Onsager's bound for 35 ions in an anisotropic harmonic trap

35 classical point ions move in three dimensions: 25 of kind A (charge q = 1), 8 of kind B (charge q = 2) and 2 of kind C (charge q = 6). A pair at distance r has the energy qq′/r, and the trap gives each particle q(x² + 9y² + 9z²)/2. Enclose the lowest energy E₀.

Bounds are rounded outwards (lower ones down, upper ones up), and the balanced spring constants down. Gaps come from the printed bounds.

Onsager's idea is to smear each charge over a ball of radius a. By Newton's theorem that can only lower the repulsions, and it adds the self-energy 3q²/(5a). The result is a charged fluid, whose energy is convex in its density, so it can't lie below the fluid's equilibrium.

The fluid. A uniform ellipsoid with charge Q = 53 cancels the trap if its semi-axes have the product 3Q/19 = 159/19 and its depolarizing factors are 1/19, 9/19 and 9/19. The semi-axes X, Y, Z = 6.10709, 1.17059, 1.17059 balance spring constants of 0.99999, 8.99999, 8.99999, just below the true ones, which keeps the bound valid. Its energy is 0.9Q² R_F(X², Y², Z²) = 2528.1 × 0.389695 ≈ 985.188, with Carlson's elliptic integral.

Smearing also raises a particle's trap energy by (19/10)qa². The two costs are least at a³ = (3/19)q, when the ball has the fluid's density, and then total 0.9q²/a. The table uses the unrounded a.
kind | a | cost each | cost in all
A | 0.5405 | 1.66515 | 41.629
B | 0.681 | 5.28652 | 42.292
C | 0.9821 | 32.98922 | 65.978
Subtracting 149.899 gives E₀ ≥ 835.28.

The best of 300 numerical descents gives 835.28 ≤ E₀ ≤ 837.26. Smearing adds 5.260 to each of its second moments Σqx², which the table compares with the fluid's.
axis | fluid's edge | farthest particle | fluid's moment | crystal's | smeared crystal's
x | 6.11 | 5.19 | 395.3 | 389.7 | 395.0
y | 1.17 | 0.83 | 14.52 | 9.343 | 14.60
z | 1.17 | 0.82 | 14.52 | 9.379 | 14.64

Overlapping balls account for 12.3% of the gap (uncertified, from unrounded values): 49 AA pairs within 1.08, the closest at 0.85 (2.8%); 31 AB pairs within 1.22, the closest at 0.97 (4.7%); 7 AC pairs within 1.52, the closest at 1.30 (1.6%); 5 BB pairs within 1.36, the closest at 1.14 (0.6%) and 3 BC pairs within 1.66, the closest at 1.37 (2.6%). The rest is the smeared crystal's energy above the fluid's. Relative to the correlation energy, 147.9, by which the crystal undercuts the 985.188 of the fluid, the gap is 1.3%. Other shapes, each at its best size, do no better:
smearing | lower bound | gap
hollow spheres | 827.80 | 6.4%
Gaussian clouds | 830.20 | 4.8%
balls of one radius, 0.727 | 825.5 | 8.0%

By the virial theorem the trap holds a third of E₀, so in any ground state its energy is between 278.42 and 279.09.